Three-photon Rabi model with a Kerr term: can a converged truncation be trusted?

A doublet (σz = ±1, σ₊ = σ₋† = |↑⟩⟨↓|) couples to an untruncated oscillator a. In units of a's quantum,
H = a†a + σz + 0.002a†²a² + 0.05(a³ + a†³)(σ₊ + σ₋).
Among the states that H connects to |2,↓⟩ (two quanta), the lowest level seems to settle when a few are kept. Is that plateau the sector's ground energy?

Bounds are rounded outwards (lower ones down, upper ones up). Gaps and percentages come from the printed numbers.

a³σ₊ annihilates |2,↓⟩, and a†³σ₊ and a†³σ₋ alternately generate |2,↓⟩, |5,↑⟩, |8,↓⟩, |11,↑⟩, |14,↓⟩, …. In this chain d(n) = ⟨n|H|n⟩ and β(n) = ⟨n−1|H|n⟩², counting sites from 0.
|6j+2,↓⟩: d(2j) = (6j+2) − 1 + 0.002(6j+2)(6j+1) = 0.072j² + 6.036j + 1.004, β(2j) = 0.0025(6j+2)(6j+1)(6j).
|6j+5,↑⟩: d(2j+1) = (6j+5) + 1 + 0.002(6j+5)(6j+4) = 0.072j² + 6.108j + 6.04, β(2j+1) = 0.0025(6j+5)(6j+4)(6j+3).
Thus d = 1.004, 6.04, 7.112, 12.22, 13.364, 18.544, 19.76, 25.012, … and β = 0, 0.15, 0.84, 2.475, 5.46, 10.2, 17.1, 26.565, ….

Cut after sites 1, 2, 3, 4, 6 and 8, the chain gives the upper bounds 0.97438857, 0.97357148, 0.97354024, 0.97353892, 0.97353884 and 0.97353884.

Further along, a flat wave of alternating sign has about this energy:
n | (d(n) + d(n+1))/2 | β(n+1) | β(n+2) | mean d minus both √β
2 | 9.666 | 2.475 | 5.46 | 5.76
4 | 15.954 | 10.2 | 17.1 | 8.63
10 | 35.682 | 98.175 | 126.54 | 14.5
20 | 71.442 | 655.2 | 751.74 | 18.4
40 | 153.762 | 4766.25 | 5120.64 | 13.2
100 | 487.122 | 70235.4 | 72335.34 | −46.8
200 | 1330.722 | 550870.65 | 559119.84 | −159
400 | 4097.922 | 4363341.15 | 4396038.84 | −87.6

For any weight q > 0, a link can lower the energy by at most qψ(n)² + (β/q)ψ(n−1)², by a completed square. So H ≥ diag R, with R(n) = d(n) − q(n) − β(n+1)/q(n+1) and q(0) = 0. The weights q(2j) = 0.00125(6j+2)(6j+1) and q(2j+1) = 0.00125(6j+5)(6j+4) give, for n ≥ 1,
R(2j) = 0.072j² + 6.036j + 1.004 − 0.00125(6j+2)(6j+1) − 2(6j+3) = 0.027j² − 5.9865j − 4.9985,
R(2j+1) = 0.072j² + 6.108j + 6.04 − 0.00125(6j+5)(6j+4) − 2(6j+6) = 0.027j² − 5.9595j − 5.985.
So the lowest energy is E ≥ R(222) = −336.833.

Now keep up to 375 sites exact. Positive Schur pivots on those sites prove each lower bound. With S = d(0) − E ≈ 185:
last site kept | lower (pivots) | upper (chain cut there) | gap/S | time
46 | −337 (tail) | 1 | 1.8 | 10 ms
90 | −337 (tail) | −16 | 1.7 | 10 ms
150 | −337 (tail) | −84 | 1.4 | 20 ms
219 | −337 (tail) | −150 | 1.0 | 20 ms
294 | −303 | −182 | 0.65 | 40 ms
374 | −184.486384 | −184.486303 | 4.4e-7 | 40 ms
(tail): set by the least R further out.

So the plateau is misleading: E lies at least 185.45 below 0.97353884. The last trial state peaks on site 276, |830,↓⟩, with ⟨a†a⟩ ≈ 831 and ⟨σz⟩ ≈ −4e-4, where the chain cut after site 8 has ⟨a†a⟩ ≈ 2.02 and ⟨σz⟩ ≈ −0.988 (uncertified). The first bound is short by 82% of S.